Bounds on the spin states of a ligand-bridged pair of spin-3/2 ions

The cluster has seven orbitals and eight electrons, with model parameters in eV:
- ions A and B: orbitals d₁, d₂ and d₃ at ε = −2; U = 3, J = 0.5
- ligand L: orbital p at ε = −3; U = 3
Each atom has Σ εᵢnᵢ + U Σ nᵢ↑nᵢ↓, plus Kanamori's (U − 5J/2)nᵢnⱼ − 2J Sᵢ·Sⱼ + J(c†ᵢ↑c†ᵢ↓cⱼ↓cⱼ↑ + h.c.) for each pair of its orbitals. The hopping −t Σσ (c†ᵢσ cⱼσ + h.c.) has t = 0.8 for A(d₁)–L(p) and B(d₁)–L(p).

E(S) is this finite model's lowest energy with total spin S, measured from −6 eV, the rounded minimum without hopping. Which spin is lowest, and how much of the Hilbert space does a proof need?

Bounds are rounded outwards (lower ones down, upper ones up, after a tiny safety margin that can shift even round values). Differences and percentages come from the printed numbers, and those marked ≤ are rounded up.

Write n(s) for an atom with n electrons and spin s. The atomic multiplets used below are
- A and B: 2(1) at −2.5; 2(0) at −1.5; 3(3/2) at −1.5; 3(1/2) at 0; 4(1) at 3.5; 4(0) at 4.5
- L: 0(0) at 0; 1(1/2) at −3; 2(0) at −3

Sort the states of spin S into classes by the multiplet on each atom, merging classes that differ by a symmetry of the bond pattern. If a state's parts have lengths xₖ, then ⟨H⟩ ≥ Σ fₖxₖ² − 2Σ τₖₗxₖxₗ, where fₖ is class k's atomic energy and τₖₗ, for l < k, is the norm of the hopping between two classes. So this comparison matrix's lowest eigenvalue bounds E(S) from below. H also conserves the parity of the electron count in each of {A(d₁), L(p), B(d₁)}, A(d₂), A(d₃), B(d₂) and B(d₃), so each parity sector can have its own matrix, and E(S) is at least the least of their bounds. Numerically a lowest state lies in (even, odd, odd, odd, odd) for S = 0 and 3. There the matrix has nine classes for S = 0 and two classes for S = 3.

class | A L B | f | τ to earlier rows, S = 0 | τ to earlier rows, S = 3 | x² at the bound, S = 0 | true weight
1 | 3(3/2) 2(0) 3(3/2) | 0 | – | – | 0.947 | 0.947
2 | 3(1/2) 2(0) 3(1/2) | 3 | – | no such state | 0.00001 | <10⁻⁵
3 | 4(1) 2(0) 2(1) | 4 | – | no such state | 0.002 | 0.002
4 | 4(1) 1(1/2) 3(3/2) | 5 | 1.13 to 1, 0.924 to 3 | 1.13 to 1 | 0.050 | 0.050
5 | 4(0) 2(0) 2(0) | 6 | – | no such state | <10⁻⁵ | <10⁻⁵
6 | 4(1) 1(1/2) 3(1/2) | 6.5 | 1.13 to 2, 0.653 to 3 | no such state | 0.00007 | 0.00007
7 | 4(0) 1(1/2) 3(1/2) | 7.5 | 1.13 to 2, 1.13 to 5 | no such state | <10⁻⁵ | <10⁻⁵
8 | 4(1) 0(0) 4(1) | 13 | 1.31 to 4, 0.924 to 6 | no such state | 0.0005 | 0.0005
9 | 4(0) 0(0) 4(0) | 15 | 1.60 to 7 | no such state | <10⁻⁵ | <10⁻⁵

With their entries unrounded, the matrices' lowest eigenvalues are at least −0.26005 and −0.24409. Next, keep all states below a cut in f. Alone they give an upper bound. Keeping their coupling to the rest, whose own block is replaced by floors from its comparison matrix, gives a lower bound. For S = 0 the cuts keep 1, 1, 89, 299 and 411 of 490 states. The last row is a verified diagonalization, and the others took 3.7 s in all.

method | E(0) | E(1) | E(2) | E(3)
classes by charge alone | ≥ −0.5168 | ≥ −0.5176 | ≥ −0.3981 | ≥ −0.2441
classes by multiplet | ≥ −0.2606 | ≥ −0.3036 | ≥ −0.3018 | ≥ −0.2441
classes by multiplet and parity | ≥ −0.2601 | ≥ −0.2842 | ≥ −0.2835 | ≥ −0.2441
cut at 1 eV | [−0.261, 0.001] | [−0.285, 0.001] | [−0.284, 0.001] | [−0.245, 0.001]
cut at 3 eV | [−0.261, 0.001] | [−0.285, 0.001] | [−0.284, 0.001] | [−0.245, 0.001]
cut at 6 eV | [−0.2601, −0.2533] | [−0.2640, −0.2518] | [−0.2523, −0.2487] | [−0.2441, −0.2440]
cut at 10 eV | [−0.2601, −0.2534] | [−0.2575, −0.2519] | [−0.2522, −0.2488] | [−0.2441, −0.2440]
cut at 16 eV | [−0.2601, −0.2600] | [−0.2575, −0.2574] | [−0.2522, −0.2521] | [−0.2441, −0.2440]
all states | [−0.26005, −0.26004] | [−0.25744, −0.25743] | [−0.25216, −0.25215] | [−0.24409, −0.24408]

For S = 0 the multiplet bound in the sector shown misses by at most 0.00001 eV. The ground state is a singlet, and the triplet is 2.60 to 2.62 meV higher. Given its upper bound, the rows down to the cut at 10 eV already exclude the other spins shown. Comparing the bounds by multiplet and parity with each other would wrongly favour S = 1. Successive intervals from S = 0 are in the ratio 1 : 2.02 : 3.09, where a Heisenberg coupling gives 1 : 2 : 3 and pure double exchange gives equal ones.

With every hopping scaled, the bound by multiplet and parity and a numerical eigenvector give these brackets.

factor | E(0) | E(1) | E(2) | E(3) | width/|E(0)|
0.25 | [−0.01602, −0.01601] | [−0.01611, −0.01600] | [−0.01611, −0.01598] | [−0.01595, −0.01594] | ≤0.07%
0.5 | [−0.06428, −0.06427] | [−0.0657, −0.0640] | [−0.0657, −0.0637] | [−0.06321, −0.06320] | ≤0.02%
1.5 | [−0.59367, −0.59358] | [−0.724, −0.582] | [−0.710, −0.559] | [−0.52159, −0.52158] | 0.015%
2 | [−1.06934, −1.06834] | [−1.464, −1.042] | [−1.372, −0.985] | [−0.87195, −0.87194] | 0.094%